Smearing bounds for a quantum plasma of four species

Point charges Z fill space on a rigid background of charge density −3/(4πr_s³), with Coulomb forces, in Hartree units. We bound the ground-state energy per particle, ε, at r_s = 0.08, 0.5, 1.5 and 8.

Species | Fixed share | Z | Mass | Statistics
A | 0.3 | 1 | 1 | Bose
B | 0.3 | 2 | 3 | Fermi, four flavours
C | 0.3 | 3 | 4 | Fermi, one flavour
D | 0.1 | 4 | 5 | Fermi, two flavours

Bounds are rounded outwards (lower ones down, upper ones up) unless marked ≈, and each species' trial energy is rounded up. Gaps come from the printed numbers.

Following Lieb and Narnhofer, smear each charge over a radius R, with a share Q(y) of it within yR. By Newton's theorem that lowers the repulsion, and with the self-energies Z²α/R added the electrostatic energy is positive. Here α = (1 + ∫₀¹Q²/y² dy)/2. The background costs ZβR²/(2r_s³) more, with β = ∫₀¹y² dQ. The best R = r_s∛(Zα/β) bounds the potential energy by −cZ^(5/3)/r_s, where c = (3/2)∛(α²β).

(a) The density ∝ y²(1 + 3y²)(1 − y) has Q = (168/73)y⁵ − (140/73)y⁶ + (360/73)y⁷ − (315/73)y⁸, so Q²/y² = (28224/5329)y⁸ − (47040/5329)y⁹ + (140560/5329)y¹⁰ − (206640/5329)y¹¹ + (217800/5329)y¹² − (226800/5329)y¹³ + (99225/5329)y¹⁴. Then 2α = 1 + 3136/5329 − 4704/5329 + 140560/58619 − 17220/5329 + 217800/69277 − 16200/5329 + 6615/5329 = 927788/762047, and β = 120/73 − 105/73 + 280/73 − 252/73 = 43/73. So ∛(α/β) = 1.011 and c ≤ 0.9032.

(b) The density ∝ (1 + 3y²)(1 − y⁵)/y has Q = (42/65)y² + (63/65)y⁴ − (12/65)y⁷ − (28/65)y⁹, so Q²/y² = (1764/4225)y² + (5292/4225)y⁴ + (3969/4225)y⁶ − (1008/4225)y⁷ − (3864/4225)y⁹ − (3528/4225)y¹¹ + (144/4225)y¹² + (672/4225)y¹⁴ + (784/4225)y¹⁶. Then 2α = 1 + 588/4225 + 5292/21125 + 567/4225 − 126/4225 − 1932/21125 − 294/4225 + 144/54925 + 224/21125 + 784/71825 = 6336064/4668625, and β = 21/65 + 42/65 − 28/195 − 252/715 = 203/429. So ∛(α/β) = 1.128 and c ≤ 0.9027.

(c) The density ∝ y²(1 + 5y)(1 − y⁵) has Q = (33/79)y⁵ + (275/158)y⁶ − (33/158)y¹⁰ − (75/79)y¹¹, so Q²/y² = (1089/6241)y⁸ + (9075/6241)y⁹ + (75625/24964)y¹⁰ − (1089/6241)y¹³ − (18975/12482)y¹⁴ − (20625/6241)y¹⁵ + (1089/24964)y¹⁸ + (2475/6241)y¹⁹ + (5625/6241)y²⁰. Then 2α = 1 + 121/6241 + 1815/12482 + 6875/24964 − 1089/87374 − 1265/12482 − 20625/99856 + 1089/474316 + 495/24964 + 1875/43687 = 15736215/13280848, and β = 165/553 + 825/632 − 55/316 − 825/1027 = 36025/57512. So ∛(α/β) = 0.9816 and c ≤ 0.9054.

The uniform ball has α = β = 3/5 and c = 9/10, the best of these. Here ⟨Z^(5/3)⟩ = 0.3 + 0.3 × 3.1748 + 0.3 × 6.2403 + 0.1 × 10.079 = 4.1324, which one radius for all would raise to ∛(⟨Z²⟩²⟨Z⟩) = ∛(5.8² × 2.2) = 4.1985. Ideal Fermi seas bound the kinetic energy by (0.3 × 0.061471 + 0.3 × 0.11617 + 0.1 × 0.028146)/r_s² ≈ 0.056107/r_s². From above, fermions take the best of a Fermi sea, a polarized one and a polarized determinant of Gaussians on a bcc lattice while bosons take a Bogoliubov state or a bcc crystal of Gaussians. The species are either mixed but independent, or apart in neutral domains, and the table has each one's energy per particle.

r_s | 0.08 | 0.5 | 1.5 | 8
ε ≥, uniform balls of one radius | −38.47 | −7.333 | −2.495 | −0.4715
ε ≥, (a) | −37.89 | −7.241 | −2.464 | −0.4657
ε ≥, (b) | −37.87 | −7.237 | −2.462 | −0.4655
ε ≥, (c) | −38.01 | −7.259 | −2.470 | −0.4669
ε ≥, uniform balls with R ∝ ∛Z | −37.73 | −7.214 | −2.455 | −0.4641
A mixed | −1.42 (Bogoliubov) | −0.301 (Bogoliubov) | −0.111 (Bogoliubov) | −0.0332 (crystal)
B mixed | 0.25 (sea) | −1.893 (crystal) | −0.881 (crystal) | −0.2023 (crystal)
C mixed | −15.27 (sea) | −5.949 (crystal) | −2.313 (crystal) | −0.4820 (crystal)
D mixed | −38.74 (crystal) | −8.608 (crystal) | −3.098 (crystal) | −0.6141 (crystal)
ε ≤, mixed | −8.80 | −3.303 | −1.301 | −0.2766
A apart | −2.43 (Bogoliubov) | −0.538 (Bogoliubov) | −0.204 (Bogoliubov) | −0.0469 (crystal)
B apart | 8.41 (sea) | −2.215 (crystal) | −1.231 (crystal) | −0.3013 (crystal)
C apart | −12.08 (sea) | −7.506 (crystal) | −3.018 (crystal) | −0.6413 (crystal)
D apart | −54.08 (crystal) | −14.266 (crystal) | −5.289 (crystal) | −1.0695 (crystal)
ε ≤, apart | −7.23 | −4.504 | −1.864 | −0.4038
best gap/(0.9⟨Z^(5/3)⟩/r_s) | 62% | 36% | 24% | 13%